Spectral gap of a quantum graph with 13 vertices and 21 wires

The wires are AB, AF, AL, BC, BE, BL, CD, CL, DE, DF, EG, EI, FM, GH, GK, HI, HJ, IK, IL, JK, JL of length 1. The Hamiltonian is −d²/dx², with ψ continuous and outgoing slopes that add up to zero at each vertex, so λ₁ = 0. Bound the gap λ₂. How far does it rise when two vertices are merged?

Bounds are rounded outwards (lower ones down, upper ones up). Percentages and ratios come from the printed bounds.

Cutting FM disconnects the graph, so rearrangement compares it only with an interval of the same length 21 (Nicaise): λ₂ ≥ π²/441 ≥ 0.0223.

From above, take ψ linear on each wire, with A = 4, B = 2, C = 3, D = 4, E = −1, F = 8, G = −5, H = −6, I = −4, J = −5, K = −6, L = 0, M = 10.

wire | ℓ | ∫ψ′² | ∫ψ | ∫ψ²
AB | 1 | 4 | 3 | 28/3
AF | 1 | 16 | 6 | 112/3
AL | 1 | 16 | 2 | 16/3
BC | 1 | 1 | 5/2 | 19/3
BE | 1 | 9 | 1/2 | 1
BL | 1 | 4 | 1 | 4/3
CD | 1 | 1 | 7/2 | 37/3
CL | 1 | 9 | 3/2 | 3
DE | 1 | 25 | 3/2 | 13/3
DF | 1 | 16 | 6 | 112/3
EG | 1 | 16 | −3 | 31/3
EI | 1 | 9 | −5/2 | 7
FM | 1 | 4 | 9 | 244/3
GH | 1 | 1 | −11/2 | 91/3
GK | 1 | 1 | −11/2 | 91/3
HI | 1 | 4 | −5 | 76/3
HJ | 1 | 1 | −11/2 | 91/3
IK | 1 | 4 | −5 | 76/3
IL | 1 | 16 | −2 | 16/3
JK | 1 | 1 | −11/2 | 91/3
JL | 1 | 25 | −5/2 | 25/3
all | 21 | 183 | −11/2 | 402

With its mean removed, λ₂ ≤ 183/(402 − (−11/2)²/21) = 15372/33647 ≤ 0.4569.

On all such functions, ∫ψ′² − 0.45∫ψ² has the diagonal (2.55, 3.4, 2.55, 2.55, 3.4, 2.55, 2.55, 2.55, 3.4, 2.55, 2.55, 4.25, 0.85) and the off-diagonals −1.075 for ℓ = 1. Of its pivots 2.55, 2.95, 2.16, 2.01, 2.14, 0.949, 1.78, 1.90, 1.05, 1.22, −10.6, 5.82, 0.014, one is negative, so these functions' gap exceeds 0.45. The rest of a general ψ vanishes at the vertices, adds its energy without a cross term, and costs at least π². By Cauchy–Schwarz, 1/λ₂ ≤ 1/0.45 + 1/π², so λ₂ ≥ 0.4303. Dividing the wires into equal elements, the same two arguments give:

length | nodes | lower | upper | width/upper | time
1 | 13 | 0.433 | 0.454 | 4.6% | 2 ms
1/2 | 34 | 0.4368 | 0.4417 | 1.1% | 2 ms
1/4 | 76 | 0.4374 | 0.4387 | 0.30% | 6 ms
1/8 | 160 | 0.43763 | 0.43794 | 0.071% | 20 ms

On a wire of length ℓ, a solution of energy k² is fixed by its end values, which allows an exact count. The number of levels below k² is Σ⌊kℓ/π⌋ plus the number of negative Gaussian pivots of the vertex matrix with diagonal Σ cot kℓ and off-diagonals −1/sin kℓ.

Here every kℓ is below π, so only the pivots count.

k | pivots, A to M | count
0.66157 | 3.85, 4.45, 3.26, 3.04, 3.21, 1.41, 2.67, 2.86, 1.49, 1.73, −18.8, 8.63, 6.6×10⁻⁵ | 1
0.66158 | 3.85, 4.45, 3.26, 3.04, 3.21, 1.41, 2.67, 2.86, 1.49, 1.73, −18.8, 8.63, −1.6×10⁻⁵ | 2

The count alone gives 0.437674 ≤ λ₂ ≤ 0.437689, and its lower bound is 20 times the first one.

Merging is one constraint, so the new gap lies between λ₂ and λ₃. The same count gives λ₃ ≤ 0.9854, and is repeated for eight of the 78 pairs, starting where the trial ψ differs most.

merged | trial ψ at its vertices | new λ₂ ≥ | new λ₂ ≤ | change of midpoint
H with M | −6, 10 | 0.73010 | 0.73011 | +67%
A with H | 4, −6 | 0.71275 | 0.71276 | +63%
E with F | −1, 8 | 0.61488 | 0.61489 | +40%
C with I | 3, −4 | 0.56023 | 0.56024 | +28%
E with H | −1, −6 | 0.51045 | 0.51046 | +17%
I with L | −4, 0 | 0.50832 | 0.50833 | +16%
B with C | 2, 3 | 0.43960 | 0.43961 | +0.44%
H with K | −6, −6 | 0.43768 | 0.43769 | unresolved

Among these, the largest rise is 67%, for H with M.